Symmetry sectors of the t–J model on a trigonal bipyramid

The bonds ⟨ij⟩ are 1–2, 1–3, 1–4, 1–5, 2–3, 2–4, 2–5, 3–4, 3–5. N electrons, at most one to a site, hop with amplitude −t and interact by Σ J(Sᵢ·Sⱼ − nᵢnⱼ/4). Enclose the lowest eigenvalue E₀, and find its symmetry, for
  (a) N = 2; t = 3 on 1–2, 1–3, 2–3 and 1 elsewhere; J = 6
  (b) N = 2; t = 2; J = 1 on 1–2, 1–3, 2–3 and 6 elsewhere

Bounds are rounded outwards (lower ones down, upper ones up).

(a) Label an empty site 0, and order the creation operators by site, ↑ before ↓. A symmetry relabels them, and reordering gives a sign. Take Sᶻ = 0, which every multiplet has. Split the 20 states by their signs under the site swap (1 2)(4 5), the site swap (1 2) and ↑ ↔ ↓. In a sector, the amplitudes of a few configurations fix the rest, and each row below gives Hψ at one of them.

Sector (+ + +), on ↑0↓00, ↑00↓0, 00↑↓0: [[−3, −2, 2], [−1, −3, −3], [2, −6, 0]]. Each diagonal entry, less the sizes of the rest of its row, gives the start of a Gershgorin disc: −7, −7, −8. So no level is below −8.

Sector (+ + −), on ↑↓000, ↑0↓00, ↑00↓0, 00↑↓0, 000↑↓: [[−6, −6, −4, 0, 0], [−3, −9, −2, −2, 0], [−1, −1, −9, −3, −1], [0, −2, −6, −6, −1], [0, 0, −4, −2, 0]]. Its characteristic polynomial is x⁵ + 30x⁴ + 281x³ + 876x² + 478x − 504 = (x² + 6x + 7)(x³ + 24x² + 130x − 72). At x = −15.04 − u, x³ + 24x² + 130x − 72 is −(u³ + 21.12u² + 86.6848u + 0.433…), which has no zero for u ≥ 0, and at x = −15.03 it has the other sign, about 0.43. The factor x² + 6x + 7 first vanishes at −3 − √2 ≈ −4.41. So the lowest root lies between −15.04 and −15.03.

Sector (+ − +), on ↑00↓0: one level, 3.

Sector (+ − −), on ↑00↓0: one level, −3.

Sector (− + +), on ↑00↓0, 00↑↓0, 000↑↓: [[−3, −3, 1], [−6, 0, 1], [4, 2, 0]]. Gershgorin's discs start at −7, −7, −6. So no level is below −7.

Sector (− + −), on ↑00↓0, 00↑↓0: [[−9, −3], [−6, −6]]. Gershgorin's discs start at −12, −12. So no level is below −12.

Sector (− − +), on ↑↓000, ↑0↓00, ↑00↓0: [[0, −6, −4], [−3, 3, −2], [−1, −1, 3]]. Gershgorin's discs start at −10, −2, 1. So no level is below −10.

Sector (− − −), on ↑0↓00, ↑00↓0: [[−3, −2], [−1, −3]]. Gershgorin's discs start at −5, −4. So no level is below −5.

So −15.04 ≤ E₀ ≤ −15.03, in sector (+ + −). Every level of the other sectors is at least 3.03 higher. Under ↑ ↔ ↓, total spin S has the sign (−1)^(N/2 − S), and only S = 0 and 1 occur. The spin is 0.

(b) Split the 20 states by their signs under the site swap (1 2)(4 5), the site swap (1 2) and ↑ ↔ ↓.

Sector (+ + +), on ↑0↓00, ↑00↓0, 00↑↓0: [[−2, −4, 4], [−2, −2, −2], [4, −4, 0]]. Gershgorin's discs start at −10, −6, −8. So no level is below −10.

Sector (+ + −), on ↑↓000, ↑0↓00, ↑00↓0, 00↑↓0, 000↑↓: [[−1, −4, −8, 0, 0], [−2, −3, −4, −4, 0], [−2, −2, −8, −2, −2], [0, −4, −4, −6, −2], [0, 0, −8, −4, 0]]. Its polynomial is x⁵ + 18x⁴ + 27x³ − 318x² − 288x + 1440 = (x² + 3x − 12)(x³ + 15x² − 6x − 120). At x = −14.87 − u, x³ + 15x² − 6x − 120 is −(u³ + 29.61u² + 211.2507u + 2.03…), and at x = −14.86 it is about 0.075. The factor x² + 3x − 12 first vanishes at −3/2 − √57/2 ≈ −5.27. So the lowest root lies between −14.87 and −14.86.

Sector (+ − +), on ↑00↓0: one level, 2.

Sector (+ − −), on ↑00↓0: one level, −4.

Sector (− + +), on ↑00↓0, 00↑↓0, 000↑↓: [[−2, −2, 2], [−4, 0, 2], [8, 4, 0]]. Gershgorin's discs start at −6, −6, −12. So no level is below −12.

Sector (− + −), on ↑00↓0, 00↑↓0: [[−8, −2], [−4, −6]]. Gershgorin's discs start at −10, −10. So no level is below −10.

Sector (− − +), on ↑↓000, ↑0↓00, ↑00↓0: [[0, −4, −8], [−2, 2, −4], [−2, −2, 2]]. Gershgorin's discs start at −12, −4, −2. So no level is below −12.

Sector (− − −), on ↑0↓00, ↑00↓0: [[1, −4], [−2, −4]]. Gershgorin's discs start at −3, −6. So no level is below −6.

So −14.87 ≤ E₀ ≤ −14.86, in sector (+ + −). Every level of the other sectors is at least 2.86 higher. The spin is 0.